Effective mass along ∇x from the ground state's density, in a rectangular lattice with plane group pm

In the infinite continuum, H = −∇² + (∇²√ρ)/√ρ has ground state √ρ, where

ρ = 1 + 0.2 C₁ + 0.4 C₂ + 0.2 C₃
C₁ = sin y
C₂ = cos x
C₃ = cos x cos y

The coordinates are the phases of the reciprocal basis vectors, in which ∇² = ∂x² + 0.5∂y². For small k along ∇x the lowest band is φ|k|². Bound φ = m/m*, which is also a mean-field condensate's superfluid fraction at this density.

Bounds are rounded outwards (lower ones down, upper ones up). Percentages come from the printed numbers.

For periodic u, the state √ρ exp(iκ(x + u)) has energy κ²J, where J = ⟨ρ|∇(x + u)|²⟩ is a mean over the cell. The best u is exact to order κ², so φ = min J. Subdividing the cell proves 0.31 ≤ ρ ≤ 1.69, so φ ≥ 0.31. By Cauchy–Schwarz, any conserved current also gives a lower bound. A uniform one gives φ ≥ 1/⟨1/ρ⟩ ≥ 0.86, and straight streamlines (Leggett) the mean of each line's harmonic mean, φ ≥ 0.90. At fixed x, ρ averages to 1 + 0.4 cos x, so the best u(x) gives the harmonic mean of that, φ ≤ 0.917.

Any u has a residual r = ∇·ρ∇(x + u), and correcting it would lower J by exactly ⟨r (−∇·ρ∇)⁻¹ r⟩. Replacing ρ there by its extremes puts the minimum between J − R/0.31 and J − R/1.69, where R = ⟨r (−∇²)⁻¹ r⟩. These seven waves are needed, with −∇²f = tf:

wave | t | mean square
f₁ = sin x | 1 | 1/2
f₂ = sin x cos y | 1.5 | 1/4
f₃ = sin x sin y | 1.5 | 1/4
f₄ = sin x sin 2y | 3 | 1/4
f₅ = sin 2x | 4 | 1/2
f₆ = sin 2x cos y | 4.5 | 1/4
f₇ = sin 2x cos 2y | 6 | 1/4

∇x·∇C₁ = 0, ∇x·∇C₂ = −f₁ and ∇x·∇C₃ = −f₂. So u = 0 has r = −0.4 f₁ − 0.2 f₂ and R = 0.4²×(1/2)/1 + 0.2²×(1/4)/1.5 ≈ 0.08667, giving 0.720 ≤ φ ≤ 0.949, which gains nothing from below. Next vary u in f₁ and f₂.

−∇·(C₁∇f₁) = f₃
−∇·(C₂∇f₁) = f₅
−∇·(C₃∇f₁) = f₆
−∇·(C₁∇f₂) = f₄
−∇·(C₂∇f₂) = (5/4) f₆
−∇·(C₃∇f₂) = (1/2) f₅ + (3/4) f₇

With coefficients c₁ and c₂, J = 1 + 0.4 c₁ + 0.1 c₂ + 0.5 c₁² + 0.375 c₂². Near its minimum, u = −0.4 f₁ − 0.13 f₂ has J ≈ 0.9133 and
r = −0.005 f₂ + 0.08 f₃ + 0.026 f₄ + 0.173 f₅ + 0.145 f₆ + 0.0195 f₇.
Then R ≈ 0.00605 (its largest parts being 62% from f₅, 19% from f₆ and 18% from f₃), so 0.893 ≤ φ ≤ 0.910. The best u has the symmetry of ∇x·∇ρ, and all such waves up to a cutoff give:

symmetrized waves in u | J ≤ | φ ≥ | φ ≤ | width/(1 − φ) | time
3 with t ≤ 1.5 | 0.913 | 0.895 | 0.910 | 16% | 1 ms
8 with t ≤ 4.5 | 0.9065 | 0.9049 | 0.9062 | 1.4% | 1 ms
19 with t ≤ 9.5 | 0.90593 | 0.90572 | 0.90589 | 0.18% | 2 ms
42 with t ≤ 21.5 | 0.905843 | 0.905826 | 0.905840 | 0.015% | 1 ms
94 with t ≤ 48 | 0.90583558 | 0.90583536 | 0.90583554 | 0.00019% | 3 ms

So 1.10395315 ≤ m*/m ≤ 1.10395338. Second order in ρ − 1 gives 1 − 0.08667, which is provably too high, by about 8.0% of 1 − φ. Along ∇y, φ lies in [0.9753, 0.9754], so that direction is lighter.

Changing the modulation gives:

ρ | second order | certified φ
1 + 0.1 C₁ + 0.2 C₂ + 0.1 C₃ | 0.9783 | [0.9779, 0.9780]
1 + 0.4 C₂ + 0.2 C₃ | 0.9133 | [0.9075, 0.9076]
1 + 0.2 C₁ + 0.2 C₃ | 0.9933 | [0.9932, 0.9933]
1 + 0.2 C₁ + 0.4 C₂ | 0.9200 | [0.9150, 0.9151]